Ground-state bootstrap of coupled anharmonic modes

On the whole of ℝ², with ħ = 1, H = ½(p_x² + p_y²) + V and
  V = x² + 0.5y⁴ + 0.25x²y² − 2xy.
Bound the ground energy E₀ on both sides.

Bounds, including derived ones, are rounded outwards (lower ones down, upper ones up). Widths and growth factors come from the printed numbers, and keep two significant digits.

The ground state is invariant under (x, y) → (−x, −y). The partial derivatives of V are
  V_x = 0.5xy² + 2x − 2y
  V_y = 0.5x²y + 2y³ − 2x
Stationarity, ⟨[H, O]⟩ = 0, gives
  O = xp_x: ⟨p_x²⟩ = 0.5⟨x²y²⟩ + 2⟨x²⟩ − 2⟨xy⟩
  O = yp_y: ⟨p_y²⟩ = 0.5⟨x²y²⟩ + 2⟨y⁴⟩ − 2⟨xy⟩
  O = xp_y − yp_x: 0.5⟨x³y⟩ + 1.5⟨xy³⟩ − 2⟨x²⟩ − 2⟨xy⟩ + 2⟨y²⟩ = 0
So E₀ = ⟨ε⟩, with ε = 0.75x²y² + 1.5y⁴ + 2x² − 4xy.

Every state has ⟨O†O⟩ ≥ 0, and the ground state also has ⟨O†[H, O]⟩ ≥ 0, as O cannot lower its energy. For O = ∂_x + W, with a polynomial W, these are ⟨P⟩ ≥ 0 and ⟨N⟩ ≥ 0, where
  P = xV_x + W² − W_x, N = ½V_xx − 2WV_x + 0.5|∇W|², and likewise in the other variables.

From below:
  O = ∂_x + 1.2x − 0.7y: P₁ = 0.5x²y² + 3.44x² − 3.68xy + 0.49y² − 1.2
  O = ∂_y − 0.7x + y: P₂ = 0.5x²y² + 2y⁴ + 0.49x² − 3.4xy + y² − 1
  ε − 0.5P₁ − 0.5P₂ = 0.25x²y² + 0.5y⁴ + 0.035x² − 0.46xy − 0.745y² + 1.1
This equals 0.63 + Σ vᵀGv, where the positive pivots of G's Gaussian elimination show that it is a sum of squares:
  v = (y², xy, 1), G = [0.5, 0, −0.3915; 0, 0.25, −0.195; −0.3915, −0.195, 0.47], pivots ≈ 0.50, 0.25, 0.011
  v = (y, x), G = [0.038, −0.035; −0.035, 0.035], pivots ≈ 0.038, 0.0028
Hence E₀ ≥ 0.63.

From above:
  O = ∂_x + 1.18x − 1.33y + 0.033x²y + 0.317xy² + 0.166y³: P₃ = 0.001089x⁴y² + 0.020922x³y³ + 0.111445x²y⁴ + 0.105244xy⁵ + 0.027556y⁶ + 0.07788x³y + 1.16034x²y² − 0.45146xy³ − 0.44156y⁴ + 3.3924x² − 5.2048xy + 1.4519y² − 1.18
  O = ∂_x + 1.56x − 0.285y + 0.001x³ − 0.004x²y + 0.002xy² − 0.003y³: N₄ = −0.001x⁴y² + 0.004x³y³ − 0.002x²y⁴ + 0.003xy⁵ − 0.0039875x⁴ + 0.01996x³y − 1.583918x²y² + 0.304948xy³ − 0.0119575y⁴ − 6.23418x² + 7.36638xy − 0.884315y² + 2.2574125
  O = ∂_y − 0.7x − 0.09y + 0.21x²y + 0.073xy² + 0.757y³: P₅ = 0.0441x⁴y² + 0.03066x³y³ + 0.323269x²y⁴ + 0.110522xy⁵ + 0.573049y⁶ − 0.294x³y + 0.36x²y² − 1.07294xy³ + 1.86374y⁴ + 0.28x² − 2.02xy − 2.2629y² + 0.09
  O = ∂_y − 0.431x + 2.25y + 0.051x²y + 0.054xy² + 0.056y³: N₆ = −0.051x⁴y² − 0.054x³y³ − 0.26x²y⁴ − 0.216xy⁵ − 0.224y⁶ + 0.0013005x⁴ + 0.640508x³y − 2.014398x²y² + 1.971652xy³ − 8.98443y⁴ − 1.35925x² + 9.199038xy + 3.354726y² + 2.6241305
  −ε − 0.09P₃ − 0.38N₄ − 0.062P₅ − 0.21N₆ = 0.00825779x⁴y² + 0.0060361x³y³ + 0.025287272x²y⁴ + 0.027895676xy⁵ + 0.009030922y⁶ + 0.001242145x⁴ − 0.13087268x³y + 0.14816182x²y² − 0.42277348xy³ + 0.31546267y⁴ + 0.3317549x² − 0.13735038xy − 0.35882396y² − 1.308264155
This equals −1.52 + Σ vᵀGv:
  v = (y², xy, x², 1), G = [0.35104267, −0.18563674, 0.01996, −0.26351198; −0.18563674, 0.10994182, −0.01160634, 0.12892481; 0.01996, −0.01160634, 0.001242145, −0.01407255; −0.26351198, 0.12892481, −0.01407255, 0.211735845], pivots ≈ 0.35, 0.012, 1.3×10⁻⁵, 0.0047
  v = (y³, xy², x²y, y, x), G = [0.009030922, 0.013947838, 0.000078, −0.01779, −0.00857; 0.013947838, 0.025131272, 0.00301805, −0.01718, −0.03365; 0.000078, 0.00301805, 0.00825779, 0.0328, −0.05383; −0.01779, −0.01718, 0.0328, 0.1682, −0.1976; −0.00857, −0.03365, −0.05383, −0.1976, 0.3599], pivots ≈ 0.0090, 0.0036, 0.0059, 0.0010, 3.7×10⁻⁴
Hence E₀ ≤ 1.52.

Give weight 1 to x and y and weight 2 to each momentum. Both conditions, for all O up to a total weight, and stationarity, for products of two such O, form a semidefinite program in the moments. Its least and greatest ⟨H⟩ bound E₀, and its duals are checked exactly. The width between the bounds is relative to the zero-point energy, E₀ − min V ≈ 1.43.

constraints | free moments | lower | upper | width | seconds
⟨V⟩ with position moments only | 8 | −0.3510 | none | — | 0.05
weight 2, without ⟨O†[H, O]⟩ ≥ 0 | 7 | 0.68 | none | — | 0.07
weight 2 (8 operators) | 7 | 0.68 | 1.31 | 0.44 | 0.1
weight 3 (16 operators) | 15 | 1.0677 | 1.152 | 0.059 | 0.1
weight 4 (30 operators) | 24 | 1.075753 | 1.07613 | 2.6×10⁻⁴ | 0.3
weight 5 (50 operators) | 39 | 1.07577635 | 1.07577667 | 2.2×10⁻⁷ | 1

Trial states give E₀ ≤ 1.27 (Hartree product) and E₀ ≤ 1.07577653 (44 oscillator states a variable). The bootstrap's upper bound passes the first at weight 3.

With constraints left out at weight 4, each bound's distance from the opposite end of the best interval, [1.07577635, 1.07577653], grows by the factor in brackets:

restriction | lower | upper
momenta appear in no product | 1.064 (×500) | 1.27 (×550)
no product of two momenta | 1.07550 (×12) | 1.0797 (×11)
no O above weight 2 mixes variables | 1.0716 (×180) | 1.120 (×130)
⟨O†O⟩ only to weight 3 | 1.0747 (×46) | 1.101 (×71)
no O of weight 4 acts on x | 1.07537 (×17) | 1.107 (×88)

The same constraints bound other means. The further columns are uncertified.

mean of | certified at weight 4 | a loose optimum at weight 2, without ⟨O†[H, O]⟩ ≥ 0 | Hartree product state
x² | [0.50035, 0.50119] | 0.77 | 0.34
y² | [0.4672, 0.4684] | 0.86 | 0.35
xy | [0.23940, 0.24038] | 0.55 | 0 within 10⁻⁴
x⁴ | [0.7135, 0.7154] | not fixed | 0.34
p_x² | [0.66655, 0.66670] | 0.60 | 0.74

The covariance of x and y is in [0.23940, 0.24038], so they are correlated. The variance of x is at least 0.5, so the dipole sum rule makes its polarizability at least 4 × 0.5² ≥ 1.000. The harmonic approximation min V + ½Σω, with min V ≈ −0.351 and ω ≈ 1.30, 2.29, gives 1.444, which is provably too high.